Particular solutions in a notched hexagon

The vertices are A(0, 0), B(3, 0), C(3, 3), D(1, 2), E(0, 1) and F(2, 1), anticlockwise. Enclose the lowest eigenvalues of the continuum −∇² with hard walls.

Bounds are rounded outwards (lower ones down, upper ones up), and the relative error ε is rounded up.

In polar coordinates about a corner, with θ = 0 on the next side and continuous across the polygon, write [ν] = J_ν(2.47r) sin νθ. If ν is a multiple of 180°/angle, this vanishes on both adjacent sides. The sum u of the terms below solves −∇²u = 2.47²u exactly, and is fitted to be small on the walls. Every fit starts from an accurate finite-element estimate of the level.

corner | angle | terms | r, θ at (2.2, 1.8) | value there
A | 26.57° | −0.67[6.776] | 2.843, 39.3° | 0.1751
B | 90° | −0.17[2] + 0.79[4] | 1.970, 24.0° | 0.2891
C | 63.43° | 0.61[2.838] | 1.442, 29.7° | 0.2547
D | 161.57° | 0.21[1.114] + 0.79[2.228] − 0.11[3.342] | 1.217, 125.5° | −0.3291
E | 45° | −0.75[4] | 2.341, 20.0° | −0.2808
F | 333.43° | 1.2[0.540] − 0.61[1.080] + 0.05[1.620] + 0.02[2.159] − 0.17[2.699] + 0.67[3.779] + 0.02[4.319] | 0.8246, 229.4° | 0.8911

side | u at its midpoint, corner by corner | proved bound on its size along the side
AB | −0.157 + 0.018 + 0.183 − 0.059 = −0.015 | 0.026
BC | −0.1649 − 0.0094 + 0.1895 = 0.0152 | 0.020
CD | 0.047 + 0.228 − 0.134 − 0.109 = 0.032 | 0.037
DE | −0.010 − 0.027 − 0.033 + 0.079 = 0.009 | 0.031
EF | 0.005 − 0.283 − 0.102 + 0.378 = −0.002 | 0.029
FA | −0.261 − 0.168 + 0.351 + 0.074 = −0.004 | 0.023

On the disc of radius 0.7 about (2.2, 1.8), the angular mean of u is 1.0001 J₀(2.47r), whose square integrates to 1.0001²π×0.7²(J₀² + J₁²), with J₀ = 0.3812 and J₁ = 0.5793 at the rim. So ‖u‖ ≥ 0.860. Then ε = (wall maximum)√area/‖u‖ ≤ 0.037√5.5/0.860 ≤ 0.11, and Moler–Payne puts a level between 2.47²/(1 ± ε), in [5.49, 6.86]. It is λ₁, since finite elements prove λ₂ ≥ 10.3. Longer sums, with the wavenumber refitted, give:

terms | relative error ε | lower | upper | time
24 | 0.044 | 5.90 | 6.46 | 0.2 s
32 | 0.0036 | 6.155 | 6.201 | 0.3 s
40 | 0.0013 | 6.169 | 6.186 | 0.3 s
48 | 0.00018 | 6.1766 | 6.1789 | 0.6 s

With one corner left out and all 40 terms placed at the others, ε is useless without F (ν = 0.540), 0.024 without D (ν = 1.114), 0.0013 without A (ν = 6.776), 0.0011 without E (ν = 4), 0.00091 without C (ν = 2.838) and 0.00077 without B (ν = 2).

Higher levels are enclosed in the same way, and numbered by finite-element bounds on their neighbours.

level | the one before ≤ | the next ≥ | ε, 48 terms | enclosure
2 | 6.18 | 12.8 | 0.00043 | 10.5768 to 10.5860
3 | 10.6 | 16.9 | 0.00023 | 13.0453 to 13.0514
4 | 13.1 | 20.4 | 0.00075 | 17.218 to 17.245